Magnetization steps of spins 1 on a polyhedron of 4 triangles and 4 quadrilaterals

All 8 sites have spin s = 1. H = Σ J Sᵢ·Sⱼ over 14 bonds:
J = 1 on 1–2, 1–4, 1–8, 2–3, 2–6, 2–7, 3–4, 3–6, 4–5, 4–8, 5–6, 5–8, 6–7, 7–8
Bound the lowest energy E(S) of each total spin. With M the total Sᶻ, which M are provably the ground state's in H − hM?

Bounds on E(S) are rounded outwards (lower ones down, upper ones up). Gaps, steps and percentages come from the printed numbers.

The polarized state has E(8) = 14×1 = 14. A magnon Σ uᵢS⁻ᵢ lowers this by ε if εuᵢ = Σⱼ J sⱼ(uᵢ − uⱼ). Here Σⱼ J sⱼ is 3 on {1,3,5,7} and 4 on {2,4,6,8}, which leads to ε(ε − 2)(ε − 4)(ε − 6)(ε² − 8ε + 14)² = 0. The largest ε is 6. With each spin split into 2s spins 1/2, magnons are bosons whose hard cores and SᶻSᶻ repulsion (J > 0) only raise the energy, so E(8 − k) ≥ 14 − 6k, and ε is the saturation field. A mode with this ε has u = 1 on {1,3,5,7} and −1 on {2,4,6,8}.

For S = 1, split H − M into solvable pieces, whose minima add up to a lower bound. S(A) sums the spins on the sites A, and a ⊗ b → c gives the sizes of two spins and of their sum. M′ is a piece's own M:
  0.25 S(1,4,8)² is least at spin 0: 0.25×0 = 0; likewise S(2,3,6)², S(2,6,7)² and S(4,5,8)²
  0.5 S(1,3)·S(2,4) − 0.5M′ is least at 2 ⊗ 2 → 0: 0.5×(−6) − 0.5×0 = −3; likewise S(1,7)·S(2,8), S(3,5)·S(4,6) and S(5,7)·S(6,8)
Bonds in several pieces get their full J: 2×0.5 = 1 on 1–2, 1–4, 2–6 (and bonds equivalent by symmetry). The pieces' fields total 2×0.5 = 1 on every site. Subtract the squares' s(s+1) terms, 6. The sum is −4×3 − 6 = −18, so at M = S, E(S) ≥ −18 + S.

A moment bound minimizes ⟨H⟩ requiring only ⟨O†O⟩ ≥ 0 for spin polynomials O of a given degree (at degree 3, scalars and vectors on connected sites), and that S² acts as S(S+1) in the moments used. From degree 2 it also uses two facts about a sector's lowest state: ⟨[H, Sᵢ·Sⱼ×Sₖ]⟩ = 0, and ⟨[O, [H, O]]⟩ ≥ 0 for O = Σ c Sᵢ·Sⱼ. At S = 1 the sizes are 7 (<0.1 s), 78 (0.1 s) and 409 (0.4 s) moments. Certified bounds on E(S), with the pieces retuned for each S:
S | multiplets | magnons ≥ | pieces ≥ | degree 1 ≥ | degree 2 ≥ | degree 3 ≥ | trial ≤
7 | 7 | 8.000 | 7.500 | 0.999 | 7.837 | 7.999 | 8.000
6 | 28 | 2.000 | 1.000 | −4.251 | 2.439 | 2.621 | 2.632
5 | 76 | −4.000 | −4.334 | −8.751 | −2.199 | −2.030 | −1.998
4 | 154 | −10.000 | −9.000 | −12.501 | −6.071 | −5.928 | −5.894
3 | 238 | −16.000 | −12.500 | −15.501 | −9.173 | −9.057 | −9.025
2 | 280 | −22.000 | −15.500 | −17.751 | −11.502 | −11.410 | −11.384
1 | 232 | −28.000 | −17.000 | −19.251 | −13.053 | −12.979 | −12.961
0 | 91 | −34.000 | −18.000 | −20.001 | −13.815 | −13.756 | −13.752

Relative to the spectrum's width, about 14 + 13.752 = 27.752, the worst gaps to the trial energies are 73% for magnons (at S = 0), 15% for pieces (at S = 0), 25% for degree 1 (at S = 7), 0.72% for degree 2 (at S = 5) and 0.12% for degree 3 (at S = 4).

M = S is lowest wherever its trial energy − hS is below the lower bound − hS′ of every other spin S′. That proves these steps below saturation:
  M = 0 between h = 0 and −12.979 + 13.752 = 0.773
  M = 1 between h = −12.961 + 13.756 = 0.795 and −11.41 + 12.961 = 1.551
  M = 2 between h = −11.384 + 12.979 = 1.595 and −9.057 + 11.384 = 2.327
  M = 3 between h = −9.025 + 11.41 = 2.385 and −5.928 + 9.025 = 3.097
  M = 4 between h = −5.894 + 9.057 = 3.163 and −2.03 + 5.894 = 3.864
  M = 5 between h = −1.998 + 5.928 = 3.93 and 2.621 + 1.998 = 4.619
  M = 6 between h = 2.632 + 2.03 = 4.662 and 8 − 2.632 = 5.368
  M = 7 between h = 8 − 2.621 = 5.379 and 14 − 8 = 6
The widest of these, at M = 0, spans 13% of the saturation field.